Density-matrix bounds for the 1-aminoallyl radical (H₂CCHCHNH₂) as it twists about C1–C2, (5e, 5o)

The model geometry is C1, with these bond lengths in Å: C1–C2 1.37; C2–C3 1.38; C3–N 1.38; C1–H1 1.07; C1–H2 1.08; C2–H3 1.08; C3–H4 1.08; N–H5 1.01; N–H6 1.01. Angles: C3–C2–C1 125°, N–C3–C2 123°, H3–C2–C1 118°, H1–C1–C2 121°, H2–C1–C2 121°, H4–C3–C2 121°, H5–N–C3 117°, H6–N–C3 115°. Dihedrals: N–C3–C2–C1 −176°, C3–C2–C1–H1 −179°, H2–C1–C2–C3 1°, H4–C3–C2–C1 −1°, H5–N–C3–C2 −156°, H6–N–C3–C2 −17°, H3–C2–C1–H1 0°. From there the two halves turn rigidly about C1–C2, until the dihedral H1–C1–C2–C3 is θ = 180°, 160°, 140°, 125°, 110°, 100° and 90°. At each point H is the Coulomb Hamiltonian of 5 electrons in the 5 natural orbitals of a doublet CASSCF/6-31G solution, with 13 inner orbitals kept full. This finite model is defined by its integrals in double precision, and its lower bounds say nothing about the continuum.

Orbitals at 180° (main atomic weights):
1: σ(C1–C2); C1 2p 38%, C2 2p 37%
2: π(C–C); C2 2p 51%, C1 2p 32%
3: mixed; C3 2p 49%, C1 2p 40%
4: π*(C–C); C2 2p 48%, C1 2p 27%
5: σ*(C1–C2); C1 2p 27%, C2 2p 27%, C1 2s 22%

E(θ) is H's lowest doublet eigenvalue, in millihartree (mEh) from −171.409 hartree. The correlation energy will mean its depth below Φ, the high-spin determinant of these orbitals with most weight in that state. How do the lower bounds hold up along this path, and what do they prove about its shape?

Energy bounds are rounded outwards (lower ones down, upper ones up). The gaps and percentages that follow come from the printed numbers.

⟨H⟩ is linear in the one- and two-electron density matrices (the moments), so its minimum under conditions that every state obeys is a lower bound, here certified in interval arithmetic. The minimizing moments are called the optimum. With annihilators a, occupations n = a†a and their total N, ⟨B†B⟩ ≥ 0 for any linear combination B of monomials aa (D), a†a† (Q) or a†a (G). For aaa (T1) or a†aa (T2), the three-electron terms cancel in ⟨B†B + BB†⟩ ≥ 0. With S_z = S = 1/2, the sum rules are ⟨X(N↑ − 3)⟩ = ⟨X(N↓ − 2)⟩ = ⟨XS₊⟩ = 0 for X = 1 or a†a.

Full CI gives the trial state Ψ, which is numerically exact, so the gaps below are the lower bounds' own slack.
θ | natural occupations | weight of Φ | correlation energy | E ≤
180° | 1.98 1.91 1.00 0.09 0.02 | 0.93 | 64.2 | −64.383
160° | 1.98 1.91 1.00 0.09 0.02 | 0.92 | 64.4 | −58.323
140° | 1.98 1.90 1.00 0.10 0.02 | 0.92 | 61.6 | −43.830
125° | 1.99 1.90 1.00 0.10 0.01 | 0.93 | 52.9 | −32.468
110° | 1.99 1.90 1.00 0.10 0.01 | 0.94 | 46.5 | −25.558
100° | 1.99 1.90 1.00 0.10 0.01 | 0.95 | 45.6 | −23.586
90° | 1.99 1.90 1.00 0.10 0.01 | 0.95 | 45.4 | −23.074

Lower bounds, with each gap as a share of the correlation energy:
θ | DQ | DQG | DQG+T1 | DQG+T1+T2
180° | −159.4 (148%) | −66.55 (3.4%) | −64.735 (0.55%) | −64.441 (0.090%)
160° | −150.2 (143%) | −60.55 (3.5%) | −58.650 (0.51%) | −58.378 (0.085%)
140° | −123.8 (130%) | −46.15 (3.8%) | −44.084 (0.41%) | −43.873 (0.070%)
125° | −94.1 (117%) | −34.70 (4.2%) | −32.642 (0.33%) | −32.492 (0.045%)
110° | −65.7 (86%) | −27.443 (4.1%) | −25.669 (0.24%) | −25.569 (0.024%)
100° | −55.1 (69%) | −25.246 (3.6%) | −23.681 (0.21%) | −23.594 (0.018%)
90° | −52.6 (65%) | −24.632 (3.4%) | −23.157 (0.18%) | −23.079 (0.011%)
mean seconds | 0.1 | 0.2 | 0.3 | 2.0

Next is the DQG optimum, uncertified. An eigenvalue is the least value of a condition's mean square over B with coefficients of norm 1 (– if above −10⁻⁵).
θ | DQG gap | largest difference from Ψ's occupations | T1 eigenvalue | T2 eigenvalue | gap closed by T1
180° | 2.167 | 0.0048 | −0.0024 | −0.0038 | 84%
160° | 2.227 | 0.0048 | −0.0025 | −0.0040 | 85%
140° | 2.32 | 0.0048 | −0.0028 | −0.0044 | 89%
125° | 2.232 | 0.0045 | −0.0025 | −0.0037 | 92%
110° | 1.885 | 0.0033 | −0.0020 | −0.0030 | 94%
100° | 1.660 | 0.0021 | −0.0018 | −0.0028 | 94%
90° | 1.558 | 0.0015 | −0.0018 | −0.0028 | 95%

At 180°, Ψ has the leading weights |22100⟩ 0.926, |21110⟩ 0.044, |20120⟩ 0.017 (digits are occupations of that point's natural orbitals, in order). The DQG optimum violates T2, for example on orbitals 1 [σ(C1–C2)], 2 [π(C–C)], 4 [π*(C–C)] and 5 [σ*(C1–C2)]. Take B₁ = a†₄↓a₅↑a₂↑ and B₂ = a†₅↓a₅↑a₁↑ (braces are anticommutators).
rounded mean of | Ψ | DQG
{B₁†, B₁} = n₂↑(1−n₄↓)n₅↑ + (1−n₂↑)n₄↓(1−n₅↑) = n₄↓ − n₂↑n₄↓ + n₂↑n₅↑ − n₄↓n₅↑ | 0.0219 | 0.0228
{B₂†, B₂} = n₁↑n₅↑(1−n₅↓) + (1−n₁↑)(1−n₅↑)n₅↓ | 0.0012 | 0.0002
{B₁†, B₂} = −[n₅↑ + (1−n₅↑)]a†₂↑a†₅↓a₄↓a₁↑ = −a†₂↑a†₅↓a₄↓a₁↑ | −0.0038 | −0.0052
In the last column the cross term's size exceeds the Cauchy–Schwarz limit √(0.0228×0.0002) = 0.0021. For B = B₁ + 3B₂, ⟨B†B + BB†⟩ = 0.0228 + 9×0.0002 − 6×0.0052 = −0.0066, against 0.0099 in Ψ. Alone, this 2×2 block gives E ≥ −66.49, closing 2.8% of the gap.

That optimum also violates T1, for example on orbitals 1 [σ(C1–C2)], 2 [π(C–C)] and 5 [σ*(C1–C2)]. Take B₁ = a₅↑a₂↓a₁↓ and B₂ = a₅↓a₂↑a₁↓.
rounded mean of | Ψ | DQG
{B₁†, B₁} = n₁↓n₂↓n₅↑ + (1−n₁↓)(1−n₂↓)(1−n₅↑) = 1 − n₁↓ − n₂↓ − n₅↑ + n₁↓n₂↓ + n₁↓n₅↑ + n₂↓n₅↑ | 0.0020 | 0.0013
{B₂†, B₂} = n₁↓n₂↑n₅↓ + (1−n₁↓)(1−n₂↑)(1−n₅↓) | 0.0009 | 0.0002
{B₁†, B₂} = [n₁↓ + (1−n₁↓)]a†₂↓a†₅↑a₅↓a₂↑ = a†₂↓a†₅↑a₅↓a₂↑ | 0.0011 | 0.0017
In the last column the cross term's size exceeds the Cauchy–Schwarz limit √(0.0013×0.0002) = 0.0005. For B = B₁ − B₂, ⟨B†B + BB†⟩ = 0.0013 + 0.0002 − 2×0.0017 = −0.0019, against 0.0007 in Ψ. Alone, this 2×2 block gives E ≥ −66.51, closing 1.8% of the gap.

At 140°, where the DQG gap is largest in mEh, Ψ has the leading weights |22100⟩ 0.918, |21110⟩ 0.048, |20120⟩ 0.020. The DQG optimum violates T2, for example on orbitals 1 [σ(C1–C2)], 3 [nonbonding] and 5 [σ*(C1–C2)]. Take B₁ = a†₃↓a₅↑a₃↑ and B₂ = a†₅↓a₅↑a₁↑.
rounded mean of | Ψ | DQG
{B₁†, B₁} = n₃↑(1−n₃↓)n₅↑ + (1−n₃↑)n₃↓(1−n₅↑) = n₃↓ − n₃↑n₃↓ + n₃↑n₅↑ − n₃↓n₅↑ | 0.0386 | 0.0388
{B₂†, B₂} = n₁↑n₅↑(1−n₅↓) + (1−n₁↑)(1−n₅↑)n₅↓ | 0.0014 | 0.0001
{B₁†, B₂} = −[n₅↑ + (1−n₅↑)]a†₃↑a†₅↓a₃↓a₁↑ = −a†₃↑a†₅↓a₃↓a₁↑ | −0.0054 | −0.0065
In the last column the cross term's size exceeds the Cauchy–Schwarz limit √(0.0388×0.0001) = 0.0020. For B = B₁ + 4B₂, ⟨B†B + BB†⟩ = 0.0388 + 16×0.0001 − 8×0.0065 = −0.0116, against 0.0178 in Ψ. Alone, this 2×2 block gives E ≥ −46.08, closing 3.0% of the gap.

That optimum also violates T1, for example on orbitals 1 [σ(C1–C2)], 2 [π(C–C)] and 5 [σ*(C1–C2)]. Take B₁ = a₅↑a₂↓a₁↓ and B₂ = a₅↓a₂↑a₁↓.
rounded mean of | Ψ | DQG
{B₁†, B₁} = n₁↓n₂↓n₅↑ + (1−n₁↓)(1−n₂↓)(1−n₅↑) = 1 − n₁↓ − n₂↓ − n₅↑ + n₁↓n₂↓ + n₁↓n₅↑ + n₂↓n₅↑ | 0.0015 | 0.0008
{B₂†, B₂} = n₁↓n₂↑n₅↓ + (1−n₁↓)(1−n₂↑)(1−n₅↓) | 0.0008 | 0.0000
{B₁†, B₂} = [n₁↓ + (1−n₁↓)]a†₂↓a†₅↑a₅↓a₂↑ = a†₂↓a†₅↑a₅↓a₂↑ | 0.0008 | 0.0010
In the last column B₂ has a mean square of about zero, which by Cauchy–Schwarz leaves no room for such a cross term. For B = B₁ − B₂, ⟨B†B + BB†⟩ = 0.0008 + 0.0000 − 2×0.0010 = −0.0012, against 0.0007 in Ψ. Alone, this 2×2 block gives E ≥ −46.13, closing 0.9% of the gap.

At 90°, Ψ has the leading weights |22100⟩ 0.946, |20120⟩ 0.047, |02102⟩ 0.0044. The DQG optimum violates T1, for example on orbitals 1 [σ(C1–C2)], 2 [π(C2–C3)] and 4 [π*(C2–C3)]. Take B₁ = a₄↑a₁↓a₁↑ and B₂ = a₄↑a₂↓a₂↑.
rounded mean of | Ψ | DQG
{B₁†, B₁} = n₁↑n₁↓n₄↑ + (1−n₁↑)(1−n₁↓)(1−n₄↑) = 1 − n₁↑ − n₁↓ − n₄↑ + n₁↑n₁↓ + n₁↑n₄↑ + n₁↓n₄↑ | 0.0510 | 0.0511
{B₂†, B₂} = n₂↑n₂↓n₄↑ + (1−n₂↑)(1−n₂↓)(1−n₄↑) | 0.0001 | −0.0002
{B₁†, B₂} = [n₄↑ + (1−n₄↑)]a†₁↑a†₁↓a₂↓a₂↑ = a†₁↑a†₁↓a₂↓a₂↑ | 0.0024 | 0.0046
The last column's −0.0002 for B₂ is already impossible, and the cross term makes it worse. For B = B₁ − 7B₂, ⟨B†B + BB†⟩ = 0.0511 − 49×0.0002 − 14×0.0046 = −0.0231, against 0.0223 in Ψ. Alone, this 2×2 block, the better of two tried, gives E ≥ −24.590, closing 2.7% of the gap.

One point's lower bound and another's upper bound enclose E(90°) − E(180°), which the trial energies put at 41.309.
conditions | at least | at most | width over that
DQG | −24.632 − (−64.383) = 39.751 | −23.074 − (−66.55) = 43.476 | 9.0%
DQG+T1 | −23.157 − (−64.383) = 41.226 | −23.074 − (−64.735) = 41.661 | 1.1%
DQG+T1+T2 | −23.079 − (−64.383) = 41.304 | −23.074 − (−64.441) = 41.367 | 0.15%
DQG proves that 180° is the lowest of these points in this orbital space, whereas DQ cannot rule out 160°, 140°, 125° or 110°.